Pairing of 56 active electrons in shells of a spherical metal cluster: quasi-spin bounds

Above two frozen levels, the model keeps six levels (1d, 2s, 1f, 2p, 1g, 2d) at ε = 0, 0.6, 1.6, 2.7, 3.4, 5 (in model units), with room for Ω = 5, 1, 7, 3, 9, 5 time-reversed pairs. All 56 electrons are paired (seniority 0). With p_j pairs in level j, and S₊ = Σ S_j₊ creating a pair in any state,
H = 1.2 p₂ + 3.2 p₃ + 5.4 p₄ + 6.8 p₅ + 10 p₆ − G S₊S₋, G = 0.25.
Bound the lowest energy E in this sector.

Bounds are rounded outwards (lower ones down, upper ones up), and the terms that go into them to the safe side. Gaps come from the printed numbers, unless stated otherwise.

The levels are quasi-spins 5/2, 1/2, 7/2, 3/2, 9/2, 5/2, with S_j₊S_j₋ = p_j(Ω_j − p_j + 1). The Fermi sea p = (5, 1, 7, 3, 9, 3) gives E ≤ 131 − 0.25·(5·1 + 1·1 + 7·1 + 3·1 + 9·1 + 3·3) = 122.5. The total quasi-spin is ≤ 15, so its Casimir gives S₊S₋ ≤ 28·3 = 84 and E ≥ 131 − 0.25·84 = 110. The state φ that attains 84 fills each level to 14/15, and has energy (14/15)·151 − 21 ≤ 119.94.

Two-level pieces. Write H as a sum of five pieces, each with one step of the spectrum and a share of G, so that E is at least the sum of their minima. With q pairs above level k, a piece is tridiagonal in q, for two quasi-spins that Perron–Frobenius makes maximal.
k | piece | quasi-spins | q | lowest ≥
1 | 1.2 q − 0.0025 S₊S₋ | 5/2, 25/2 | 23 to 25 | 27.413
2 | 2 q − 0.0075 S₊S₋ | 3, 12 | 22 to 24 | 43.452
3 | 2.2 q − 0.0575 S₊S₋ | 13/2, 17/2 | 15 to 17 | 29.134
4 | 1.4 q − 0.045 S₊S₋ | 8, 7 | 12 to 14 | 13.902
5 | 3.2 q − 0.1375 S₊S₋ | 25/2, 5/2 | 3 to 5 | 2.337
Piece 1 has diagonal (27.415, 28.66, 29.915) and off-diagonal −0.0025·(√240, √200). Shifted by −27.413, its pivots are 0.00200, 0.497, 2.5 > 0.
Piece 2 has diagonal (43.46, 45.58, 47.73) and off-diagonal −0.0075·(√276, √240). Shifted by −43.452, its pivots are 0.00800, 0.187, 4.2 > 0.
Piece 3 has diagonal (29.665, 31.98, 34.525) and off-diagonal −0.0575·(√416, √408). Shifted by −29.134, its pivots are 0.531, 0.256, 0.12 > 0.
Summing all five, E ≥ 116.23.

Cauchy–Schwarz. Here the hole ordering S₊S₋ = S₋S₊ + 26 does better. With weights w = 0.0904, 0.0198, 0.1647, 0.089, 0.3203, 0.3158 of sum 1, S₋S₊ ≤ Σ S_j₋S_j₊/w_j, so H ≥ Σ f_j(p_j) − 6.5 with convex f_j:
f₁ = −(0.25/0.0904)(p + 1)(5 − p), increments −8.30, −2.77, 2.77, 8.30, 13.83
f₂ = 1.2 p − (0.25/0.0198)(p + 1)(1 − p), increments 13.83
f₃ = 3.2 p − (0.25/0.1647)(p + 1)(7 − p), increments −4.39, −1.35, 1.68, 4.72, 7.75, 10.79, 13.83
f₄ = 5.4 p − (0.25/0.089)(p + 1)(3 − p), increments 2.59, 8.21, 13.83
f₅ = 6.8 p − (0.25/0.3203)(p + 1)(9 − p), increments 1.34, 2.90, 4.46, 6.02, …, 13.82
f₆ = 10 p − (0.25/0.3158)(p + 1)(5 − p), increments 7.63, 9.21, 10.79, 12.37, 13.96
The 28 smallest increments end at 13.83 (next: 13.83) and give p = (4, 1, 7, 3, 9, 4), so E ≥ −13.828 + 1.2 + 22.4 + 16.2 + 61.2 + 36.041 − 6.5 ≥ 116.71.

Hole pairs as bosons. The full levels have Σ 2ε_jΩ_j = 151, and S₊S₋ = S₋S₊ + 26. Since Ω_j − p_j ≥ S_j₋S_j₊/Ω_j, Cauchy–Schwarz shows that each of the 2 missing pairs takes away at most z, for any z > 10 with G Σ Ω_j/(z − 2ε_j) ≤ 1. At z = 13.893 that sum is 0.25·(5/13.893 + 1/12.693 + 7/10.693 + 3/8.493 + 9/7.093 + 5/3.893) < 1, so E ≥ 151 − 6.5 − 2·13.893 ≥ 116.71.

Barta. No off-diagonal element of H is positive, so E is at least the least local energy Hψ/ψ of any ψ > 0. With the amplitude Π x_j^p_j on each placement of the 28 pairs, Hψ/ψ = Σ 2ε_j p_j − G[28 + (Σ p_j/x_j)(Σ (Ω_j − p_j) x_j)]. For x = 1, 0.9138, 0.7697, 0.6113, 0.5105, 0.2802, the five lowest of the 20 fillings p and the highest are
(5, 1, 5, 3, 9, 5): 144.6 − 0.25·(28 + 52.9722·1.5394) ≥ 117.213
(4, 0, 7, 3, 9, 5): 149.8 − 0.25·(28 + 53.4762·1.9138) ≥ 117.214
(5, 1, 7, 3, 9, 3): 131 − 0.25·(28 + 48.4328·0.5604) ≥ 117.214
(3, 1, 7, 3, 9, 5): 151 − 0.25·(28 + 53.5706·2) ≥ 117.214
(5, 1, 7, 1, 9, 5): 140.2 − 0.25·(28 + 52.2989·1.2226) ≥ 117.214
(4, 1, 7, 3, 9, 4): 141 − 0.25·(28 + 51.0017·1.2802) ≥ 117.676
So E ≥ 117.213.

The projected BCS state (S₁₊ + 0.91 S₂₊ + 0.76 S₃₊ + 0.6 S₄₊ + 0.5 S₅₊ + 0.28 S₆₊)²⁸|0⟩/28! has a squared norm of about 7.01×10⁻¹¹, the t²⁸ coefficient of (1 + t)⁵ (1 + 0.8281 t) (1 + 0.5776 t)⁷ (1 + 0.36 t)³ (1 + 0.25 t)⁹ (1 + 0.0784 t)⁵. It has ⟨p⟩ ≈ 4.92, 0.980, 6.80, 2.86, 8.41, 4.03 and, from unrounded values, Σ 2ε_j⟨p_j⟩ ≤ 135.90379 and ⟨S₊S₋⟩ ≥ 74.35604, so E ≤ 135.90379 − 0.25·74.35604 ≤ 117.3148. Barta's least and greatest local energies Hψ/ψ for a converged ψ > 0 (20 components, 20 ms) give 117.3133 ≤ E ≤ 117.3134, with ⟨p⟩ ≈ 4.92, 0.980, 6.80, 2.87, 8.42, 4.02. That upper bound is a gain of 5.1866 on the sea, of which this projected state misses 0.027%.

The column G = 0.25 gives the gap from each lower bound above to 117.3134, as a share of that gain. The other two use their own gains, and retuned, unrounded bounds.
method | G = 0.0625 | G = 0.25 | G = 1 | time
Casimir | 1364% | 141% | 23% | <1 ms
two-level pieces | 83% | 21% | 1.1% | 0.2 s
Cauchy–Schwarz | 0.39% | 12% | 5.0% | 0.2 s
bosons | 78% | 12% | 5.0% | 0.2 s
Barta | 19% | 1.9% | 0.059% | 30 ms